The 1sσ level of NLi⁹⁺ at R = 0.6 bohr

An electron in ℝ³ has H = −½Δ − 7/r_A − 3/r_B in atomic units, with A and B fixed 0.6 apart. In ξ = (r_A+r_B)/0.6 and η = (r_B−r_A)/0.6, 1sσ has axial angular momentum m = 0, no node in ξ and no node in η. We enclose the 1sσ eigenvalue E.

Bounds are rounded outwards (lower ones down, upper ones up). Gaps and percentages come from the printed numbers, unless stated otherwise.

At R = 0 the level is the 1s state of charge 10, at −50. At large R, 1sσ becomes A's n = 1 parabolic state with n₁ = 0, n₂ = 0, at −49/2. The multipole series −49/2 − 3/R estimates −29.500, without proof.

With E = −(50/9)p², 2r_Ar_B(H−E) splits into
X = −∂(ξ²−1)∂ + p²(ξ²−1) − 6ξ on ξ > 1 and Y = −∂(1−η²)∂ + p²(1−η²) − 2.4η on |η| < 1.
Let α be X's lowest eigenvalue, and β Y's lowest. Both grow with p, and they cancel at the p of 1sσ. So any p and λ with α ≥ λ ≥ −β prove E ≥ −(50/9)p², and the reverse inequalities prove the reverse.

For a lower bound take p = 2.31 and λ = −1.69, and put ν = 6/2p = 100/77 and x = 4.62(ξ−1). Expand in Laguerre functions, f = e^(−x/2) Σ cₖLₖ(x). X is the diagonal 9.24(k+1/2) − ν(ν−1) − 6, plus D†D with D = x d/dx + x/2 − 23/77. D†D is a sum of squares that link neighbouring k. Dropping the squares that reach k ≥ 2 can only lower X + 1.69. It leaves a diagonal tail ≥ 18.4 and this form, exact in the proof and rounded here:
−0.07792c₀² + 9.162c₁² + (0.2987c₀ + c₁)².
Gaussian elimination, here and below on the exact form, gives the pivots 0.0113 (c₀), 2.27 (c₁). Each negative one counts an eigenvalue under λ, and with no negative pivot, α ≥ −1.69.

On series Σ (2l+1)uₗPₗ(η) of Legendre polynomials, Y − 1.69 has the form Σ [(2l+1)(l²+l−4.09)uₗ² + 2.4(l+1)(uₗ−uₗ₊₁)² + 5.3361(l+1)(l+2)(uₗ−uₗ₊₂)²/(2l+3)]. Dropping the squares that reach l ≥ 6 leaves a tail ≥ 37.91 and this symmetric 6×6 band matrix:
l | diagonal | to l+1 | to l+2 | pivot
0 | 1.867 | −2.4 | −3.557 | 1.87
1 | 7.333 | −4.8 | −6.403 | 4.25
2 | 34.26 | −7.2 | −9.148 | 6.81
3 | 90.43 | −9.6 | −11.86 | 14.0
4 | 173.9 | −12 | – | 56.8
5 | 308.9 | – | – | 264
With no negative pivot, β ≥ 1.69 and E ≥ −(50/9)(2.31)² ≥ −29.65.

For an upper bound keep every square, but set the coefficients with k ≥ 2 or l ≥ 6 to zero, which can only raise α and β. At p = 2.3, λ = −1.7 and ν = 30/23, X + 1.7 gives
−0.09698c₀² + 9.103c₁² + (0.3043c₀ + c₁)² + (−0.6957c₁)²,
which is about −0.0044 at (c₀, c₁) = (1, 0), so α < −1.7. Y − 1.7 gives Σ [(2l+1)(l²+l−4.1)uₗ² + 2.4(l+1)(uₗ−uₗ₊₁)² + 5.29(l+1)(l+2)(uₗ−uₗ₊₂)²/(2l+3)], which is about −1.6 at (u₀, u₁, u₂, u₃, u₄, u₅) = (20, 10, 4, 1, 0, 0). So β < 1.7 and E < −29.38.

Keeping N Laguerre and L Legendre terms, and tuning p, gives these bounds on E. The spreads are the distances between the two bounds on α, and on β, at the true p.
N | L | α spread | β spread | lower | upper | gap/(−E) | time
0 | 0 | – | – | −93.5 | none | – | 8 ms
2 | 2 | 0.0004 | 4 | −69.1 | −26.0 | 146% | 7 ms
2 | 4 | 0.0004 | 0.2 | −31.2 | −29.5 | 5.7% | 9 ms
2 | 6 | 0.0004 | 0.001 | −29.5941 | −29.5843 | 0.033% | 9 ms
3 | 8 | 8×10⁻⁶ | 2×10⁻⁶ | −29.585003 | −29.584945 | 0.00020% | 8 ms
4 | 10 | 3×10⁻⁷ | 6×10⁻¹⁰ | −29.5849565 | −29.5849546 | 6.4×10⁻⁶% | 9 ms
The first row, with no squares, solves 2p + 3/p − 9/p² = 8.4. With long cuts but one whole group of squares omitted, the bound is −61.7 without p²(1−η²) (109% too low), −35.3 without 2.4(1−η) (19% too low) and −30.04 without D†D (1.5% too low). The estimate −29.500 was 0.29% too high.

Uncertified, the eigenfunctions of X and Y for 1sσ have ⟨ξ⟩ = 1.229, ⟨ξ²⟩ = 1.563, ⟨η⟩ = 0.738 and ⟨η²⟩ = 0.620. So ⟨1/r_A⟩ = (10/3)(1.229 + 0.738)/(1.563 − 0.620) = 6.95, ⟨1/r_B⟩ = (10/3)(1.229 − 0.738)/(1.563 − 0.620) = 1.74. Their unrounded values give ⟨−½Δ⟩ = 24.3 and, by the virial theorem, dE/dR = 8.9.

Changing the number of η nodes from 0, cuts that reach a gap of 0.01% before rounding give:
level | ξ, η nodes | p | N | L | E
1sσ | 0, 0 | 2.3 | 2 | 7 | [−29.588, −29.584]
2pσ | 0, 1 | 1.6 | 3 | 6 | [−14.393, −14.391]
3dσ | 0, 2 | 1.1 | 3 | 7 | [−6.3046, −6.3042]
4fσ | 0, 3 | 0.76 | 4 | 7 | [−3.2067, −3.2066]
5gσ | 0, 4 | 0.60 | 5 | 7 | [−2.0181, −2.0178]